Raising a lower bound a few operators at a time: 8 electrons in 6 orbitals of nitric acid with its O1–N bond stretched to 3.40 Å

Nitric acid (HNO₃, SMILES O[N+](=O)[O-], with its heavy atoms numbered from the left), with its O1–N bond stretched from 1.39 to 3.40 Å. It lies in the xy plane. Bond lengths in Å: N–O3 1.19; N–O4 1.17. We keep 8 electrons in 6 localized RHF/6-31G orbitals, and freeze the other 24. Filled in the mean field: 1 = σ(O1–N), 2 = πz(N–O4), 3 = p(O3), 4 = pz(O1). Empty: 5 = πz*(O3–N–O4), 6 = p(O1) + sp(N) + p(O3) + p(O4).

Let a_p and b_p remove an up and a down electron from orbital p, and E_pq = a_p†a_q + b_p†b_q. Then H = Σ h_pq E_pq + ½ Σ (pq|rs) (E_pq E_rs − δ_qr E_ps) is defined by these rounded integrals, with h_pq = h_qp and (pq|rs) = (qp|rs) = (rs|pq). Any others are set to zero. That can drop small repulsion integrals. With that and the rounding, this H is only a model of the active space. Energies are in millihartree.
h11 = −3190, h22 = −2814, h33 = −2750, h44 = −2532, h55 = −2742, h66 = −2764, h13 = 108, h16 = −131, h25 = 216, h36 = 67
(11|11) = 592, (11|22) = 357, (11|33) = 311, (11|44) = 287, (11|55) = 459, (11|66) = 407, (22|22) = 634, (22|33) = 271, (22|44) = 135, (22|55) = 495, (22|66) = 306, (33|33) = 657, (33|44) = 182, (33|55) = 415, (33|66) = 316, (44|44) = 788, (44|55) = 142, (44|66) = 420, (55|55) = 568, (55|66) = 340, (66|66) = 412
(12|12) = 17, (13|13) = 23, (14|14) = 8, (15|15) = 44, (16|16) = 164, (25|25) = 140, (26|26) = 7, (34|34) = 3, (35|35) = 9, (36|36) = 86, (46|46) = 19, (56|56) = 13
(11|13) = −35, (11|16) = 157, (11|25) = −96, (11|36) = −25, (22|13) = −28, (22|16) = 92, (22|25) = 108, (22|36) = 8, (33|13) = −50, (33|16) = 43, (33|25) = −72, (33|36) = 148, (44|13) = 75, (44|16) = −167, (44|25) = −9, (44|36) = −121, (44|45) = 2, (55|13) = −51, (55|16) = 143, (55|25) = −51, (55|36) = 50, (66|13) = 11, (66|16) = −6, (66|25) = −24, (66|36) = −38
(12|15) = −27, (12|26) = 5, (12|56) = −12, (13|16) = −52, (13|25) = 16, (13|36) = −31, (14|34) = 5, (14|46) = −12, (15|26) = −10, (15|56) = 18, (16|25) = −48, (16|36) = 38, (23|35) = −2, (25|36) = −16, (26|56) = −3, (34|46) = −8, (35|56) = 2

E₀ is the lowest energy of this finite-basis H for 8 electrons with total spin 0. ⟨H⟩ is linear in the moments γ_pq = ⟨E_pq⟩ and Γ(pq|rs) = ⟨E_pq E_rs⟩ − δ_qr γ_ps, the spin-free one- and two-electron reduced density matrices (RDMs). As H is real, we can take the state to be real, with γ_pq = γ_qp and Γ(pq|rs) = Γ(rs|pq) = Γ(qp|sr). Minimizing ⟨H⟩ over all values of the moments that meet a chosen set of necessary conditions is a semidefinite program, and gives a lower bound (the variational 2-RDM method, or bootstrap).

Our operators are the excitations E_pq, the triplet excitations M_pq = √6 b_p†a_q, the singlet pairs S_pq = b_q a_p + b_p a_q, the triplet pairs T_pq = √6 a_q a_p, the hole pairs S† and T†, and c_p = √2 a_p and c†. The square roots only clear fractions. Averaging a state over all directions of its spin leaves γ and Γ unchanged, so we always do so, for trial states too. Then γ and Γ determine the averages of our operators' products. Normal ordering gives
⟨E_pq†E_rs⟩ = δ_pr γ_qs + Γ(qp|rs)
⟨S_pq†S_rs⟩ = Γ(pr|qs) + Γ(ps|qr)
For holes, add 2δ_pq w_rs + 2δ_rs w_pq − δ_ps w_rq − δ_rq w_ps to each Γ(pq|rs), where w = δ − γ.

The N-representability conditions that we impose are:
- Sum rules, two for the number of electrons and one for the total spin: Σ γ_pp = 8, Σ_r Γ(pq|rr) = 7γ_pq and Σ_r Γ(pr|rq) = −2γ_pq.
- Box bounds: 0 ≤ γ_pp ≤ 2, 0 ≤ Γ(pp|qq) ≤ 4, and any other γ is within ±1 and Γ within ±2.
- ⟨A†A⟩ ≥ 0 for each single operator A above.
- The square O†O has ⟨O†O⟩ ≥ 0 for every real combination O of the operators in a chosen basis, so that their moment matrix ⟨A†B⟩ is positive semidefinite. It has a block for each type of operator, and the constant 1 counts as type E. Complete blocks give the P (S, T), Q (S†, T†) and G (E, M) conditions.

This H is small enough to diagonalize, so we do that first. To make a trial state, we take the main kets of the exact lowest state, and optimize and round their amplitudes. This trial state, which we don't normalize, gives an upper bound. In its kets, pq creates the singlet pair a_p†b_q† + a_q†b_p†, and pp creates a_p†b_p†.
ψ = 100|11 22 33 46⟩ + 55|14 22 33 66⟩ + 50|11 22 34 66⟩ − 17|11 33 46 55⟩ − 13|14 25 33 66⟩ − 12|11 25 33 46⟩ − 10|11 34 55 66⟩ − 10|14 33 55 66⟩ − 7|11 25 34 66⟩ − 7|15 24 33 66⟩ − 5|11 24 33 56⟩ − 2|22 33 46 55⟩
Its energy is U ≈ −13982.332. The orbitals hold 1.80, 1.91, 1.84, 1.00, 0.09 and 1.37 electrons, each rounded separately. By the gap we mean U minus the lower bound, and by a gain or loss a rise or fall of the lower bound. We also solve with complete blocks beforehand, and use that bound and E₀ to judge our progress and decide when to stop.

We start from 87 operators, and add 24 by a quick search that, after each solve, takes the candidate with the highest estimated gain per operator. That gives this basis:
Complete blocks: M, S, T, T†
Block E: 1, E16, E25, E44, E52, E55, E61, E66
Block S†: all but S23†, S24†, S26†, S35† and S45†
The bound is then −14016.1.

At each step we look for single operators or small groups that would rule out the current minimizer, and shortlist them, mainly by cheap estimates that use ψ. We try each candidate by solving again, and keep the one that raises the bound most per operator. Those that we show or work through are picked afterwards: the winner, and a sample that favours large gains and violations. Choices are made before rounding, and ties or very near ties are broken arbitrarily. Gains, losses and computed bounds follow from the rounded gaps, so a very small gain or loss shows as zero. Moments, matrix entries, weights and other diagnostics are each rounded from unrounded values, so they can disagree in the last digits, or show as zero when small. Numbers are computed in floating point unless they are called proved. Proved bounds are rounded outwards, and the windows between them come from the printed numbers. By the minimizer we mean the optimal moments, taken near their analytic centre if they aren't unique.

The dual solution is a certificate: it writes ⟨H⟩ as the bound plus nonnegative terms, such as weighted squares. A term's slack is its value in ψ, so the slacks add up to the gap and show where the bound, or ψ, falls short. In a tight certificate, an operator's square can therefore have a large weight only if the operator nearly annihilates ψ. A certificate's split into squares isn't unique, so squares that we quote in different places can come from different splits. If a square averages to −v at the minimizer, forcing it up to zero should raise the bound by about kv²/2, where k is its stiffness. A new operator often gains more than that, since it allows other squares too. One extra solve gives the stiffness of every square: 1/k = gᵀ(∇²Φ)⁻¹g, where g is the gradient of that average with respect to the independent moments, and Φ = −μ Σ log det is the interior-point solver's barrier, summed over the blocks and scalar inequalities, at the central path's point with μ = gap/200.

Step 1. The gap is 33.8. We try 21 candidates, and show 7.
Slack in each block or other part of the certificate, leaving out any that rounds to zero: single operators 2.5, E 11.2, M 6.1, S 2.7, S† 5.7, T† 5.6.
add | lowest eigenvector of the enlarged matrix | eigenvalue −v | eigenvector's square in ψ | k | kv²/2 | gain
E21, E23, E26 | 0.9 E23 + 0.4 E26 + 0.3 E21 | −0.052 | 0.074 | 530 | 0.7 | 1.0
E23, E26 | 0.9 E23 + 0.4 E26 | −0.028 | 0.076 | 670 | 0.3 | 0.4
E33 | 0.6 E44 − 0.5 E33 − 0.5 E55 − 0.4 E16 + … | −0.044 | 0.056 | 870 | 0.8 | 1.9
E36 | 0.6 E36 − 0.5 E25 − 0.3 E44 + 0.3 + … | −0.16 | 0.11 | 570 | 7.3 | 17.3
E63 | 0.8 E25 − 0.4 E63 − 0.2 E16 + 0.2 E52 + … | −0.28 | 0.089 | 240 | 9.4 | 17.1
S23† | 0.9 S23† − 0.4 S56† + 0.3 S12† + 0.1 S15† + … | −0.15 | 0.028 | 240 | 2.7 | 2.9
S24† | 0.7 S44† + 0.4 S16† + 0.3 S11† − 0.3 S24† + … | −0.016 | 0.013 | 43 | <0.1 | 0.0
We keep E36.

Step 2. The gap is 16.53. We try 20 candidates, and show 6.
Terms with most slack, taking at most one from each block: the square of E44 − 0.48 E16 + 0.45 E66 − 1.83 + … with weight 192 has 5.7; the square of S11† + 0.81 S16† + 0.7 S22† − 0.41 S13† + … with weight 60 has 1.3.
The minimizer has Γ(56|65) = −0.133 (−0.08 in ψ; coefficient 13 in ⟨H⟩, counting every term with this moment), Γ(12|56) = 0.087 (0.01 in ψ; coefficient −24 in ⟨H⟩), γ22 = 1.88, γ55 = 0.133 and Γ(12|21) = −1.66. For O = E65 − 0.3 E12,
⟨O†O⟩ = [γ55 + Γ(56|65)] + 0.09[γ22 + Γ(12|21)] − 0.6Γ(12|56) = 0.000 + 0.020 − 0.052 = −0.032, against 0.028 in ψ.
Adding E12 and E65 would give the enlarged matrix the lowest eigenvalue −0.030, whose eigenvector's square has stiffness 1100, which suggests a gain of 0.50. They gain 0.67, though neither helps alone.
Other candidates:
add | eigenvector | −v | in ψ | k | kv²/2 | gain
E11 | 0.3 E44 + 0.3 E25 + 0.1 E11 − 0.8 + … | −0.0049 | 0.0027 | 61000 | 0.73 | 4.09
E24 | 0.4 E44 − 0.4 E24 − 0.3 E16 − 0.7 + … | −0.0083 | 0.0092 | 300 | 0.01 | 0.03
E31 | 0.5 E25 + 0.3 E44 + 0.3 E31 − 0.6 + … | −0.014 | 0.0039 | 5000 | 0.49 | 5.86
E63 | 0.8 E25 − 0.3 E63 − 0.3 E61 − 0.2 E16 + … | −0.059 | 0.019 | 700 | 1.2 | 3.96
S26† | 0.8 S26† + 0.4 S12† − 0.2 S15† − 0.2 S56† + … | −0.10 | 0.039 | 160 | 0.80 | 1.62
We keep E31, which moves an electron from σ(O1–N) to p(O3). The operator E31 − 0.5 E61 puts an electron into the combination of orbitals φ3 − 0.5φ6 (where φ_p is orbital p), which already holds 2.00 electrons. So its square averages to only 0.0013 in ψ, against 0.16 for E31 alone. The new certificate has E31 in the square of E44 + 0.51 E66 − 0.39 E36 + 0.36 E31 − 0.23 E61 − 1.88 + …, with weight 247, and its cross terms with E31 supply −69 of the coefficient −262 of γ16 in ⟨H⟩.

Step 3. The gap is 10.67. We try 19 candidates.
Slack by part: single operators 0.8, E 3.1, M 1.8, S 0.9, S† 2.6, T† 1.5.
Terms with most slack: the square of E44 + 0.49 E66 − 0.46 E16 − 1.87 + … with weight 264 has 2.4; the square of S12† − 0.27 S15† − 0.14 S56† + … with weight 98 has 1.0; the square of M11 + 0.75 M25 + 0.7 M33 + 0.66 M66 + … with weight 32 has 0.9.
As a check, we then solve for each operator not yet in block E, with these gains: E11 → 0.51; E12 → 0.00; E13 → 0.20; E14 → 0.00; E15 → 0.00; E21 → 0.00; E22 → 1.23; E23 → 0.00; E24 → 0.01; E26 → 0.00; E32 → 0.00; E33 → 0.44; E34 → 0.00; E35 → 0.00; E41 → 0.00; E42 → 0.00; E43 → 0.00; E45 → 0.13; E46 → 0.00; E51 → 0.00; E53 → 0.00; E54 → 0.03; E56 → 0.00; E62 → 0.00; E63 → 1.20; E64 → 0.00; E65 → 0.00.
And for each not yet in block S†: S23† → 0.05; S24† → 0.03; S26† → 0.77; S35† → 0.13; S45† → 0.04.
The best of these is also the best of our candidates. We keep E22, which counts the electrons in πz(N–O4). The sum E22 + E55 counts the electrons in πz(N–O4) and πz*(O3–N–O4) together, and that number fluctuates much less than its parts: its variance is 0.0010 in ψ, against 0.14 for E22 alone. The new certificate has E22 in the square of E25 − 0.73 E44 + 0.48 E22 + 0.35 E55 + 0.17 E52 + …, with weight 76, and its cross terms with E22 supply 85 of the coefficient 216 of Γ(22|25) in ⟨H⟩.

Step 4. The gap is 9.44. We try 18 candidates, and show 8.
The minimizer has Γ(56|65) = −0.121 (−0.08 in ψ; coefficient 13 in ⟨H⟩), Γ(12|56) = 0.056 (0.01 in ψ; coefficient −24 in ⟨H⟩), γ22 = 1.89, γ55 = 0.121 and Γ(12|21) = −1.68. For O = E65 − 0.2 E12,
⟨O†O⟩ = [γ55 + Γ(56|65)] + 0.04[γ22 + Γ(12|21)] − 0.4Γ(12|56) = 0.0000 + 0.0084 − 0.0224 = −0.0140, against 0.021 in ψ.
Adding E12 and E65 would give eigenvalue −0.014 and stiffness 1600, so we expect 0.16. They gain 0.16, though neither helps alone.
Other candidates:
add | eigenvector | −v | in ψ | k | kv²/2 | gain
E12, E35, E65 | E65 − 0.2 E12 − 0.2 E35 | −0.016 | 0.016 | 1400 | 0.18 | 0.20
E33 | 0.5 E44 − 0.4 E16 − 0.4 E33 − 0.4 E36 + … | −0.0022 | 0.010 | 11000 | 0.03 | 0.15
E33, E42, E45 | 0.7 E45 + 0.5 E44 − 0.3 E33 − 0.3 E36 + … | −0.047 | 0.028 | 99 | 0.11 | 0.27
E63 | 0.8 E25 − 0.3 E61 − 0.3 E63 − 0.3 E16 + … | −0.031 | 0.0067 | 920 | 0.44 | 1.63
S24† | 0.7 S24† − 0.6 S44† + 0.2 S22† − 0.2 S66† + … | −0.064 | 0.016 | 16 | 0.03 | 0.03
S26† | 0.8 S26† + 0.3 S12† − 0.3 S34† + 0.3 S46† + … | −0.051 | 0.021 | 88 | 0.11 | 0.40
S35† | 0.6 S15† − 0.6 S35† + 0.4 S34† − 0.3 S14† + … | −0.017 | 0.0022 | 770 | 0.11 | 0.30
We keep E63.

Step 5. The gap is 7.81. We try 17 candidates, and show 8.
Terms with most slack: the square of E44 − 0.63 E16 + 0.46 E66 − 1.91 + … with weight 212 has 1.5; the square of M11 + 0.78 M33 + 0.58 M22 + 0.56 M44 + … with weight 53 has 0.7.
The off-diagonal moments that lower the minimizer's energy most, relative to ψ, are Γ(11|25) = −0.285 (−0.309 in ψ; coefficient −192 in ⟨H⟩), Γ(16|25) = 0.15 (0.10 in ψ; coefficient −96 in ⟨H⟩), Γ(25|25) = −0.362 (−0.332 in ψ; coefficient 140 in ⟨H⟩) and Γ(36|44) = −0.306 (−0.320 in ψ; coefficient −242 in ⟨H⟩).
The minimizer has γ55 = 0.117 (0.094 in ψ) and Γ(15|51) = −0.116 (−0.087 in ψ; coefficient 44 in ⟨H⟩). For A = S35† and B = S15†,
⟨A†A⟩ = 2 − γ33 − γ55 + Γ(33|55) + Γ(35|53) = 0.122
⟨A†B⟩ = −γ13 + Γ(13|55) + Γ(15|53) = 0.152, ⟨B†B⟩ = 2 − γ11 − γ55 + Γ(11|55) + Γ(15|51) = 0.171
So O = A − 0.9B has ⟨O†O⟩ = −0.013, against 0.0038 in ψ.
Adding S35† would give eigenvalue −0.013 and stiffness 880, so we expect 0.07. It gains 0.49.
Other candidates:
add | eigenvector | −v | in ψ | k | kv²/2 | gain
E12, E62, E65 | 0.9 E65 − 0.4 E12 + 0.1 E62 | −0.014 | 0.013 | 3200 | 0.31 | 0.44
E13 | 0.7 E25 + 0.5 E13 − 0.3 E55 + 0.3 E66 + … | −0.010 | 0.0024 | 3900 | 0.20 | 0.70
E24, E45 | 0.6 E44 − 0.5 E24 + 0.3 E45 − 0.3 E55 + … | −0.031 | 0.016 | 72 | 0.03 | 0.13
E45 | 0.7 E44 + 0.4 E45 − 0.3 E55 − 0.3 E22 + … | −0.013 | 0.014 | 290 | 0.02 | 0.13
S23† | 0.8 S12† − 0.4 S23† − 0.3 S15† + 0.2 S14† + … | −0.0090 | 0.0025 | 3100 | 0.13 | 0.56
S24† | 0.7 S24† − 0.7 S44† + 0.2 S22† + 0.05 S55† + … | −0.076 | 0.017 | 16 | 0.05 | 0.05
S26† | 0.7 S26† − 0.5 S34† + 0.4 S46† − 0.3 S14† + … | −0.021 | 0.015 | 85 | 0.02 | 0.08
We keep E13, which moves an electron from p(O3) to σ(O1–N). The operator E13 − 0.6 E63 puts an electron into the combination of orbitals φ1 − 0.6φ6, which already holds 2.00 electrons. So its square averages to only 0.0053 in ψ, against 0.20 for E13 alone. The new certificate has E13 in the square of E44 − 0.75 E16 + 0.22 E13 − 2.2 + …, with weight 158, and its cross terms with E13 supply −52 of the coefficient −104 of Γ(13|61) in ⟨H⟩.

Step 6. The gap is 7.11. We try 16 candidates, and show 8.
(a) The minimizer has Γ(13|22) = −0.315 (−0.340 in ψ; coefficient −56 in ⟨H⟩) and Γ(11|22) = 3.411 (3.432 in ψ). For A = S12†, B = S23† and C = S15†,
⟨A†A⟩ = 2 − γ11 − γ22 + Γ(11|22) + Γ(12|21) = 0.044
⟨A†B⟩ = −γ13 + Γ(12|23) + Γ(13|22) = 0.034, ⟨B†B⟩ = 2 − γ22 − γ33 + Γ(22|33) + Γ(23|32) = 0.037
⟨A†C⟩ = −γ25 + Γ(11|25) + Γ(12|51) = 0.086, ⟨B†C⟩ = Γ(12|53) + Γ(13|52) = 0.036, ⟨C†C⟩ = 2 − γ11 − γ55 + Γ(11|55) + Γ(15|51) = 0.170
So O = A − 0.5B − 0.4C has ⟨O†O⟩ = −0.0080, against 0.0031 in ψ.
Adding S23† would give eigenvalue −0.0061 and stiffness 5900, so we expect 0.11. It gains 0.33.
(b) The minimizer has Γ(56|65) = −0.111 (−0.08 in ψ; coefficient 13 in ⟨H⟩), Γ(12|56) = 0.050 (0.01 in ψ; coefficient −24 in ⟨H⟩), γ22 = 1.89, γ55 = 0.113 and Γ(12|21) = −1.69. For O = E65 − 0.2 E12,
⟨O†O⟩ = [γ55 + Γ(56|65)] + 0.04[γ22 + Γ(12|21)] − 0.4Γ(12|56) = 0.0020 + 0.0080 − 0.0200 = −0.0100, against 0.021 in ψ.
Adding E12 and E65 would give eigenvalue −0.010 and stiffness 2100, so we expect 0.11. They gain 0.10, though neither helps alone.
(c) The minimizer has γ22 = 1.893, γ25 = −0.177, Γ(12|21) = −1.685, Γ(12|26) = 0.351, Γ(26|62) = −1.24 and Γ(26|65) = 0.234. For O = E65 − 0.5 E12 + 0.2 E62,
⟨O†O⟩ = [γ55 + Γ(56|65)] + 0.25[γ22 + Γ(12|21)] + 0.04[γ22 + Γ(26|62)] − Γ(12|56) + 0.4[γ25 + Γ(26|65)] − 0.2Γ(12|26) = 0.0020 + 0.0520 + 0.0261 − 0.0500 + 0.0228 − 0.0702 = −0.0173, against 0.012 in ψ.
Adding E12, E62 and E65 would give eigenvalue −0.014 and stiffness 3400, so we expect 0.33. They gain 0.36, though none of them helps alone.
Gains from other candidates: E24 → 0.02; E42 and E45 → 0.11; S24† → 0.02; S35† → 0.26; S45† → 0.02.
We keep S23†, which puts a singlet pair into πz(N–O4) and p(O3). Since S23† puts an electron into the nearly full πz(N–O4), it nearly annihilates ψ, and its square averages to only 0.0090 there. The new certificate has S23† in the square of S12† − 0.39 S15† − 0.29 S23† + …, with weight 85, and its cross terms with S23† supply −50 of the coefficient −56 of Γ(13|22) in ⟨H⟩.

Step 7. The gap is 6.78. We try 20 candidates, and show 8.
The minimizer has Γ(24|44) = 0.033 (0.000 in ψ; coefficient 0 in ⟨H⟩) and Γ(44|55) = 0.14 (0.09 in ψ). For A = E24, B = E44, C = E55 and D = E22,
⟨A†A⟩ = γ44 + Γ(24|42) = 0.027
⟨A†B⟩ = Γ(24|44) = 0.033, ⟨B†B⟩ = γ44 + Γ(44|44) = 1.070
⟨A†C⟩ = Γ(24|55) = −0.003, ⟨B†C⟩ = Γ(44|55) = 0.142, ⟨C†C⟩ = γ55 + Γ(55|55) = 0.193
⟨A†D⟩ = γ24 + Γ(22|24) = −0.009, ⟨B†D⟩ = Γ(22|44) = 1.915, ⟨C†D⟩ = Γ(22|55) = 0.041, ⟨D†D⟩ = γ22 + Γ(22|22) = 3.75
So O = A − B + 0.6C + 0.5D has ⟨O†O⟩ = −0.035, against 0.035 in ψ.
Adding E24 would give eigenvalue −0.016 and stiffness 96, so we expect 0.01. It gains 0.01.
Other candidates:
add | eigenvector | −v | in ψ | k | kv²/2 | gain
S35† | 0.7 S35† − 0.5 S34† − 0.3 S15† + 0.3 S46† + … | −0.0094 | 0.0013 | 550 | 0.02 | 0.12
E11 | 0.7 E25 + 0.4 E22 − 0.3 E11 + 0.3 + … | −0.0018 | 0.0027 | 17000 | 0.03 | 0.12
E12, E62, E65 | 0.9 E65 − 0.5 E12 + 0.2 E62 | −0.012 | 0.011 | 3500 | 0.25 | 0.30
E24, E42, E45 | 0.6 E45 + 0.5 E44 − 0.4 E24 − 0.2 E16 + … | −0.034 | 0.018 | 120 | 0.07 | 0.11
E45 | 0.6 E44 + 0.4 E45 − 0.4 E16 − 0.3 E55 + … | −0.012 | 0.014 | 350 | 0.03 | 0.11
S24† | 0.7 S24† − 0.6 S44† + 0.2 S22† − 0.1 S66† + … | −0.070 | 0.016 | 18 | 0.04 | 0.02
S26† | 0.6 S26† − 0.5 S34† + 0.4 S46† − 0.3 S14† + … | −0.017 | 0.0078 | 120 | 0.02 | 0.08
We keep S35†, which puts a singlet pair into p(O3) and πz*(O3–N–O4). The operator S35† − 0.9 S15† puts an electron into the combination of orbitals φ3 − 0.9φ1, which already holds 2.00 electrons. So its square averages to only 0.0038 in ψ, against 0.15 for S35† alone. The new certificate has S35† in the square of S12† − 0.84 S15† + 0.61 S35† − 0.21 S23† + …, with weight 41, and its cross terms with S35† supply 42 of the coefficient 216 of γ13 in ⟨H⟩.

Step 8. The gap is 6.66. We try 16 candidates, and show 9.
The minimizer has γ44 = 1.023 (1.000 in ψ), Γ(24|44) = 0.026 (0.000 in ψ; coefficient 0 in ⟨H⟩), γ22 = 1.895, γ24 = 0.000, Γ(22|44) = 1.915, Γ(24|42) = −0.988 and Γ(44|44) = 0.047. For O = S44† − 0.9 S24†,
⟨O†O⟩ = [4 − 4γ44 + 2Γ(44|44)] + 0.81[2 − γ22 − γ44 + Γ(22|44) + Γ(24|42)] − 1.8[2Γ(24|44) − 2γ24] = 0.002 + 0.007 − 0.094 = −0.085, against 0.027 in ψ.
Adding S24† would give eigenvalue −0.050 and stiffness 18, so we expect 0.02. It gains 0.01. The new minimizer satisfies this square mainly by moving Γ(24|44) from 0.026 to 0.001.
Other candidates:
add | eigenvector | −v | in ψ | k | kv²/2 | gain
E11 | 0.7 E25 + 0.4 E22 − 0.3 E11 + 0.2 + … | −0.0018 | 0.0027 | 15000 | 0.02 | 0.11
E12, E62, E65 | 0.8 E65 − 0.5 E12 + 0.2 E62 | −0.012 | 0.0087 | 4000 | 0.29 | 0.37
E12, E65 | E65 − 0.2 E12 | −0.0056 | 0.021 | 2000 | 0.03 | 0.03
E24, E42, E45 | 0.7 E45 + 0.5 E44 − 0.2 E24 − 0.2 E16 + … | −0.033 | 0.021 | 140 | 0.08 | 0.10
E33 | 0.5 E36 + 0.5 E25 + 0.4 E33 − 0.4 E44 + … | −0.0033 | 0.0064 | 9500 | 0.05 | 0.11
E42, E45 | 0.7 E45 + 0.4 E44 − 0.3 E16 − 0.3 E66 + … | −0.029 | 0.023 | 140 | 0.06 | 0.10
E45 | 0.6 E44 + 0.4 E45 − 0.4 E16 − 0.3 E55 + … | −0.012 | 0.015 | 320 | 0.02 | 0.10
S26† | 0.6 S26† − 0.5 S34† + 0.4 S46† − 0.3 S23† + … | −0.013 | 0.0076 | 150 | 0.01 | 0.10
We keep E12, E62 and E65. The operator E62 − 1.8 E12 puts an electron into the combination of orbitals φ6 − 1.8φ1, which already holds 2.00 electrons. So its square averages to only 0.024 in ψ, against 0.62 for E62 alone. The new certificate has E62 in the square of E65 − 0.7 E12 + 0.3 E62, with weight 30.

With 10 operators added, the bound is −13988.62 and the gap is 6.29. We stop here, because little is left to gain in this way.

To judge what completing one block would gain, we can add up kv²/2 over the negative eigenvectors that it would have at the last minimizer:
block | lowest eigenvalue | Σ kv²/2 | gain
E | −0.033 | 0.22 | 0.68
S† | −0.061 | 0.05 | 0.11
Completing every block, which gives all of P, Q and G, would leave a gap of 5.55. Adding the T1 and T2 conditions as well, ⟨O†O + OO†⟩ ≥ 0 for every cubic O, would leave 0.737.

The sum-of-squares certificate for the conditions that we chose, rounded to rational numbers and verified in exact arithmetic, proves E₀ ≥ −13988.63. These are some of its main squares:
weight | operator | slack
224 | E44 − 0.63 E16 − 0.42 E36 − 1.54 + … | 1.3
144 | E25 + 0.51 E22 + 0.24 E55 − 1.13 + … | 0.6
49 | M11 + 0.81 M22 + 0.53 M44 + 0.51 M33 + … | 0.3
46 | M25 + 0.21 M33 + 0.17 M66 − 0.17 M52 + … | 0.6
36 | S14† − 0.68 S46† + 0.22 S34† + … | 0.2
24 | T35† − 0.41 T15† + 0.32 T23† + 0.28 T12† + … | 0.2
To see why E44 and the constant go together, note that E44|11 22 33 46⟩ = |11 22 33 46⟩. So this ket of ψ is annihilated by E44 − 1. Its square averages to 0 in ψ, against 1.0 for E44 alone.

With the trial state, we have proved −13988.63 ≤ E₀ ≤ −13982.33, a window of 6.30. Our earlier diagonalization gave E₀ ≈ −13983.01, so the lower bound is off by 5.62 and the upper by 0.68.